The ground-state spin of Cu₁₁ as an 11-site fragment of the face-centred cubic lattice

All 11 sites are Cu²⁺ (s = 1/2). H = Σ J Sᵢ·Sⱼ over 20 bonds (model values, cm⁻¹):
J = 20 on 1–2, 1–3, 1–4, 1–5, 2–4, 2–6, 2–8, 3–5, 3–7, 3–9, 4–6, 4–10, 5–7, 5–11, 6–8, 6–10, 7–9, 7–11, 8–10, 9–11
Without diagonalizing, which total spin from 1/2 to 11/2 has the least energy E(S)? M is the total Sᶻ.

Bounds are rounded outwards (lower ones down, upper ones up). Differences and the percentage come from the printed bounds.

Lieb–Mattis fails on the loop 1–2–4–1, with its 3 antiferromagnetic bonds. A best collinear state turns 4, 5, 8, 9 down and frustrates 1–2, 1–3, 2–6, 3–7, 6–10, 7–11, for an energy −100 + 2×30 = −40 and |M| = 3/2. Others tie with it at |M| = 1/2.

S(A) sums the spins on the sites A, and a ⊗ b → c gives the sizes of two spins and of their sum. In a coupled state Sᵢ acts as gᵢS(A) (projection theorem), with g = 1 at first. Joining A to B adds the energy K times the product S(A)·S(B), where K = Σ J gᵢgⱼ over the bonds between them:
  Align S(3,11) to 1: g = 1/2.
  Align S(4,8) to 1: g = 1/2.
  Align S(5,9) to 1: g = 1/2.
  Align S(6,10) to 1: g = 1/2, inner bonds 20×0.25 = 5.
  S(4,8) with S(6,10), 1 ⊗ 1 → 0: product (0 − 2 − 2)/2 = −2, K = 4×20×(1/2)×(1/2) = 20, energy −40.
  S(3,11) with S(5,9), 1 ⊗ 1 → 0: product (0 − 2 − 2)/2 = −2, K = 4×20×(1/2)×(1/2) = 20, energy −40.
  S₁ with S₂, 1/2 ⊗ 1/2 → 0: product (0 − 0.75 − 0.75)/2 = −0.75, K = 20, energy −15.
So min E ≤ 5 − 2×40 − 15 = −90, with S = 1/2 carried by S₇. A matrix-product state certifies E(1/2) ≤ −99.185. Any sector with a lower bound above that is out.

Split H − 46M into solvable pieces, whose minima add up to a lower bound. M′ is a piece's own M:
  S₁·S₂ − M′ is least at 1/2 ⊗ 1/2 → 0: −0.75 − 1×0 = −0.75; likewise S₁·S₃, S₁·S₄ and S₁·S₅
  4 S₂·S₈ − 4M′ is least at 1/2 ⊗ 1/2 → 0: 4×(−0.75) − 4×0 = −3; likewise S₃·S₉, S₄·S₁₀ and S₅·S₁₁
  16 S₈·S₁₀ − 16M′ is least at 1/2 ⊗ 1/2 → 0: 16×(−0.75) − 16×0 = −12; likewise S₉·S₁₁
  3 S₁·S(2,3,4,5) is least at 1/2 ⊗ 2 → 3/2: 3×(−1.5) = −4.5
  8 S(1,2,4)² − 21M′ is least at spin 1/2: 8×0.75 − 21×(1/2) = −4.5; likewise S(1,3,5)²
  2 S(2,4,6)² is least at spin 1/2: 2×0.75 = 1.5; likewise S(3,5,7)²
  8 S(2,6,8)² − 20M′ is least at spin 1/2: 8×0.75 − 20×(1/2) = −4; likewise S(3,7,9)², S(4,6,10)² and S(5,7,11)²
  2 S(6,8,10)² − 6M′ is least at spin 1/2: 2×0.75 − 6×(1/2) = −1.5; likewise S(7,9,11)²
Bonds in several pieces get their full J: 16 + 3 + 1 = 20 on 1–2; 16 + 4 = 20 on 2–4, 2–6, 2–8, 6–8, 8–10 (and bonds equivalent by symmetry). The pieces' fields total 2×21 + 4×1 = 46 on 1; 21 + 20 + 4 + 1 = 46 on 2, 3, 4, 5; 2×20 + 6 = 46 on 6, 7; 20 + 16 + 6 + 4 = 46 on 8, 9, 10, 11. Subtract the squares' s(s+1) terms, 126. The sum is −4×0.75 − 4×3 − 2×12 − 4.5 − 2×4.5 + 2×1.5 − 4×4 − 2×1.5 − 126 = −194.5, so at M = S, E(S) ≥ −194.5 + 46S. That reaches −99.185 at S ≈ 2.07, and excludes S ≥ 5/2.

A moment bound minimizes ⟨H⟩ requiring only ⟨O†O⟩ ≥ 0 for spin polynomials O of a given degree (at degree 3, scalars and vectors on connected sites), and that S² acts as S(S+1) in the moments used. Optimality adds two facts about a sector's lowest state: ⟨[H, Sᵢ·Sⱼ×Sₖ]⟩ = 0, and ⟨[O, [H, O]]⟩ ≥ 0 for O = Σ c Sᵢ·Sⱼ. Certified bounds on E(S) (costs are for S = 1/2):
S | multiplets | degree 1 (15 moments, <0.1 s) ≥ | degree 2 (188, <0.1 s) ≥ | + optimality (188, 0.2 s) ≥ | + degree 3 (603, 0.5 s) ≥ | trial ≤
1/2 | 132 | −157.003 | −100.327 | −99.753 | −99.192 | −99.185
3/2 | 165 | −142.428 | −84.108 | −83.725 | −83.165 | −83.135
The spins not listed are already excluded.

Degree 1 removes none; degree 2 removes S = 3/2. E(1/2) is enclosed to 0.007 cm⁻¹ (0.0071% of 99.185). So the ground state has S = 1/2. The lowest level of another spin lies between −83.165 + 99.185 = 16.02 and −83.135 + 99.192 = 16.057 cm⁻¹ higher.

Uncertified, symmetrized ⟨Sᵢ·Sⱼ⟩ at S = 1/2 in the last relaxation (trial state in brackets), for one bond of each symmetry class: −0.29 (−0.29) on 1–2, 0.002 (0.002) on 2–4, −0.37 (−0.37) on 2–6, −0.21 (−0.21) on 2–8, −0.12 (−0.12) on 6–8, −0.50 (−0.50) on 8–10.